Weighted clusters for the transverse-field Ising ferromagnet on the pendant-spin quartz net, J = (−1, −1), h = 3

Spins 1/2 with Pauli matrices X, Y, Z sit on the infinite quartz net with one extra site hanging from every site. Its 3D cell has six sites (A1 to A3, B1 to B3), and A2(−1,−1,0) is A2 shifted by (−1,−1,0) cells. Each cell's nine bonds form two symmetry classes:
class 1, J₁ = −1: A1–A2, A1–A2(−1,−1,0), A1–A3(0,0,1), A1–A3(0,−1,1), A2–A3, A2–A3(1,0,0) (making a connected net)
class 2, J₂ = −1: A1–B1, A2–B2, A3–B3 (to the pendant sites, making dimers)
H = Σ J ZᵢZⱼ − h Σ Xᵢ counts each bond once, with h = 3. Bound the ground-state energy per site, e.

Bounds are rounded outwards (lower ones down, upper ones up), and a tiny safety margin can shift even round values. Unless stated otherwise, gaps and percentages come from the printed numbers.

Let z₁, z₂ be the means of ⟨ZZ⟩ over each class and x(A), x(B) those of ⟨X⟩ over each letter's sites. Then e = −z₁ − 0.5 z₂ − 1.5 x(A) − 1.5 x(B). A site's X term anticommutes with its half of its bonds, of norm 2.5 at an A site and 0.5 at a B site. Their squares add, so e ≥ −(1/2)√(3² + 2.5²) − (1/2)√(3² + 0.5²) ≥ −3.4733.

Any state bounds e from above. These repeat a unit along the given cell vectors, perhaps with commuting or disjoint gates on top, so that interval arithmetic can evaluate them on the infinite lattice.
optimized unit | repeated by | e ≤
six unentangled spins | (1,0,0) (0,1,0) (0,0,1) | −3.1019
six spins with 9 commuting gates exp(−iθSᶻSᶻ), one a bond, in local axes | (1,0,0) (0,1,0) (0,0,1) | −3.1398
two 12-site clusters | (1,2,0) (1,0,1) (1,0,−1) | −3.1294
two 12-site clusters joined by four 4-site gates | (1,2,−2) (1,0,0) (0,1,1) | −3.1381

For Anderson's cluster bound, spread one cell's total couplings, −6 for z₁, −3 for z₂, −9 for x(A) and −9 for x(B), over the matching terms in a cluster, to make an operator W. Averaged over its symmetry copies, ⟨W⟩ = 6e in the ground state, so e ≥ λ/6 for its lowest eigenvalue λ. The weights can be tuned, and other terms added with weights that cancel over equivalent places, since neither changes that average. These are six of 38 clusters tried with tuned weights, each the best trade-off of bound and simplicity in its size range, except V, picked as a weaker contrast:
I, A1 with four of its five neighbours: A1, A2(−1,−1,0), A2, A3(0,−1,1), B1
II, A1 with its five neighbours: A1, B1, A2, A3(0,0,1), A2(−1,−1,0), A3(0,−1,1)
III, A1 with its five neighbours and two further sites: A1, A2(−1,−1,0), A2, A3(0,−1,1), A3(0,0,1), B1, A2(−1,−1,1), A2(0,0,1)
IV, A1 with its five neighbours and four further sites: A1, B1, A2, A3(0,0,1), A2(−1,−1,0), A3(0,−1,1), A3, A2(0,0,1), A3(0,−1,0), A2(−1,−1,1)
V, a class-1 hexagon with four of its 18 neighbours: A1, A2, A3, A2(−1,0,0), A1(0,1,0), A3(0,0,1), B1, B2, B1(0,1,0), B2(−1,0,0)
VI, A1 with its five neighbours and six further sites: A1, A2(−1,−1,0), A2, A3(0,−1,1), A3(0,0,1), B1, A2(−1,−1,1), A2(0,0,1), A3(0,−1,0), A3, B2(−1,−1,0), B2

The table has certified lower bounds on e, with the number of free weights in brackets. The gap is from a row's best bound to the best trial state's energy, relative to that energy's magnitude, 3.1398.
cluster | sites | bonds by class | equal weights | tuned weights | added pair terms | added three-site terms | gap | seconds
I | 5 | 3+1 | −3.2993 | −3.2299 (5) | −3.2299 (15) | −3.2299 (41) | 2.9% | 0.1
II | 6 | 4+1 | −3.2946 | −3.2061 (1) | none free | none free | 2.1% | 0.2
III | 8 | 6+1 | −3.2816 | −3.1961 (5) | −3.1869 (21) | −3.1868 (74) | 1.5% | 0.9
IV | 10 | 8+1 | −3.2754 | −3.1906 (3) | −3.1798 (11) | −3.1798 (32) | 1.3% | 2
V | 10 | 6+4 | −3.2308 | −3.2294 (2) | −3.2291 (7) | −3.2291 (18) | 2.8% | 0.5
VI | 12 | 8+3 | −3.2661 | −3.1860 (9) | −3.1767 (56) | not run | 1.2% | 12
On VI, tuned weights close 63% of the gap from −3.2661 and added pair terms 7.4%. The 8 sites of III beat the 10 of V by 0.0423.

Number the sites of III from 1 to 8. Each row's terms share its weight evenly.
for | terms | equal weight | mean in a ground state of that W | tuned weight
z₁ | 1–2, 1–3 | −2 | 0.447 | −2.5
z₁ | 1–4, 1–5 | −2 | 0.478 | −3
z₁ | 4–7, 5–8 | −2 | 0.402 | −0.5
z₂ | 1–6 | −3 | 0.293 | −3
x(A) | 1 | −9/7 | 0.651 | −5.7
x(A) | 2, 3 | −18/7 | 0.888 | −1.2
x(A) | 4, 5 | −18/7 | 0.815 | −2
x(A) | 7, 8 | −18/7 | 0.910 | −0.1
x(B) | 6 | −9 | 0.956 | −9
Equal weights let x(A) be 0.651 on site 1 but 0.910 on the equivalent site 7. Tuning gives these two terms the weights −5.7 and −0.050, and both means become 0.826 in a mixture of the tuned W's lowest states. With these rounded weights, interval Cholesky factorization proves W ≥ −19.1767, so e ≥ −3.1962. The table's −3.1961 comes from a separate certificate, with the weights tuned to seven decimals.

That optimum still tells apart operators that the lattice makes equivalent. Added terms equalize the sets (a) and (b) in turn, each the best of up to four tried, using two of the 16 further free weights.
set | added terms | mean just before its turn | weight
(a) | Z₁Z₇, Z₁Z₈ | 0.262 | −1.4
(a) | Z₂Z₄, Z₃Z₅ | 0.379 | 1.4
(b) | Y₁Y₇, Y₁Y₈ | −0.035 | −0.66
(b) | Y₂Y₄, Y₃Y₅ | −0.003 | 0.66
The nine earlier weights are now −3, −3, 0, −3, −7.15, −0.61, −0.62, −0.62, −9. With this rounding, W ≥ −19.1299, so e ≥ −3.1884, a gain of 0.0078. With unrounded weights, the two steps bring 76% and 24% of the gain. The table's −3.1869 comes from a separate certificate, with all 21 free weights tuned to seven decimals.

The best lower bound is the table's entry for VI with added pair terms, whose certificate isn't printed. So −3.1767 ≤ e ≤ −3.1398, which is 0.0379 to 0.0748 below the unentangled state's −3.1019. Quantum Monte Carlo on 1296 sites at temperature 1/10 gives an uncertified −3.1441 ± 0.0007, 88% of the way from the lower bound to the upper.
uncertified mean | optimum of cluster VI | best trial state | difference × coefficient in e
z₁ | 0.3693 | 0.4114 | −0.0421
z₂ | 0.2003 | 0.2022 | −0.0010
x(A) | 0.8274 | 0.7764 | 0.0765
x(B) | 0.9774 | 0.9752 | 0.0033
The last column adds up to 0.0367, which differs from cluster VI's gap of 0.0369 owing to rounding.

Retuning cluster IV, without added terms, at other values of h gives these bounds, beside its uncertified means:
h | e ≥ | z₁ | z₂ | x(A) | x(B)
0 | −1.5001 | 1.00 | 1.00 | 0.00 | 0.00
1 | −1.7628 | 0.95 | 0.69 | 0.22 | 0.72
2 | −2.3663 | 0.73 | 0.39 | 0.53 | 0.92
4 | −4.1257 | 0.22 | 0.15 | 0.93 | 0.99
5 | −5.0940 | 0.15 | 0.12 | 0.96 | 0.99
7 | −7.0626 | 0.10 | 0.08 | 0.98 | 1.00
Used as a trial state at another h, the original ground state has energy e + (−0.5 x(A) − 0.5 x(B))(h − 3), which can't be below that row's bound. Since e ≤ −3.1398, h = 5 gives 0.5 x(A) + 0.5 x(B) ≤ (−5.0940 + 3.1398)/(−2) ≤ 0.978 and h = 2 gives 0.5 x(A) + 0.5 x(B) ≥ (−2.3663 + 3.1398)/1 ≥ 0.773.